Two proposed lower bounds for three attracting masses, 2, 3 and 9

In the 3D continuum (ħ = 1), three particles with masses 2, 3 and 9 have
H = p₁²/4 + p₂²/6 + p₃²/18 − 1/r₁₂ − 1/r₁₃ − 5/r₂₃.
E is the bottom of the spectrum at zero total momentum.
Test these claims.
(a) The local energy of exp(−1.2r₁₂ − 18r₁₃/11 − 45r₂₃/4) is −12999/440 − (54/55)·cos θ₁ − (9/2)·cos θ₂ − (45/22)·cos θ₃, with θᵢ the angle at i. A triangle's cosines sum to at most 3/2, at 60°, so E ≥ −12999/440 − (54/55 + 9/2 + 45/22)/2.
(b) With reduced masses 1.2, 18/11 and 9/4, no pair can lie below its own ground state, so E ≥ −0.6 − 9/11 − 225/8.

Final and intermediate bounds are rounded outwards (lower ones down, upper ones up) unless marked otherwise, with their coefficients rounded in the safe direction. The gap comes from the printed bounds.

1. A trial state. Any state's mean energy bounds E from above. Put r₁₂ = x + y, r₁₃ = x + z, r₂₃ = y + z, with volume r₁₂r₁₃r₂₃ dx dy dz. For the weight exp(−αx − βy − γz), let Π = αβγ. In units of 1/Π³, the overlap (the integral of 1) is 2(α + β + γ)(αβ + αγ + βγ) − 4Π, and the integral of 1/r₁₂ is 2α²β² + (α + β + γ)Π. By parts, ψ = e^(−F) has ⟨p²⟩ = ⟨∇²F⟩/2. Take ψ = exp(−r₁₂/2 − r₁₃ − 9r₂₃/2).
ψ² has (α, β, γ) = (3, 10, 11), Π = 330 and overlap 2·24·173 − 4·330 = 6984. 1/r₁₂ gives 2·30² + 7920 = 9720, 1/r₁₃ gives 2·33² + 7920 = 10098 and 1/r₂₃ gives 2·110² + 7920 = 32120.
Then p₁² gives (1/2)·9720 + 10098 = 14958, p₂² gives (1/2)·9720 + (9/2)·32120 = 149400 and p₃² gives 10098 + (9/2)·32120 = 154638. The kinetic energy is (1/4)·14958 + (1/6)·149400 + (1/18)·154638 = 74461/2 and the net attraction is 9720 + 10098 + 5·32120 = 180418.
Multiplying the exponents by λ gives ⟨H⟩ ≤ 5.3309λ² − 25.833λ. At λ ≈ 2.423, E ≤ −25.833²/(4·5.3309) ≤ −31.29.

2. A bound that holds. Each of these momenta is conjugate to its pair's separation, and is squared using p₁ + p₂ + p₃ = 0:
k₁₂ = 0.94p₁ − 0.06p₂, k₁₂² = 0.94p₁² + 0.06p₂² − 0.0564p₃²
k₁₃ = p₁, k₁₃² = p₁²
k₂₃ = 0.71p₂ − 0.29p₃, k₂₃² = −0.2059p₁² + 0.71p₂² + 0.29p₃²
The kinetic energy is at least 0.152k₁₂² + 0.152k₁₃² + 0.221k₂₃², term by term:
p₁²: 0.94·0.152 + 0.152 − 0.2059·0.221 ≤ 1/4
p₂²: 0.06·0.152 + 0.71·0.221 ≤ 1/6
p₃²: −0.0564·0.152 + 0.29·0.221 ≤ 1/18
As ak² − g/r ≥ −g²/(4a), E ≥ −(2/0.152 + 25/0.221)/4 ≥ −31.58.

3. The claims.
(a) comes to −33.30 (rounded up). That's true, as E ≥ −31.58, but the argument fails. With unequal weights the equilateral triangle isn't the worst: the cosine terms reach 9/2 + 45/22 − 54/55 ≈ 5.564, not 3.764.
(b) comes to −29.55 (rounded down), and is false: the trial state lies at least 1.74 below it. At zero total momentum the pairs' kinetic energies add up to the total only with the weights (mᵢ + mⱼ)/14, which are 5/14, 11/14 and 6/7.

Result: −31.58 ≤ E ≤ −31.29. The gap is 0.93% of the trial state's total binding, 31.29.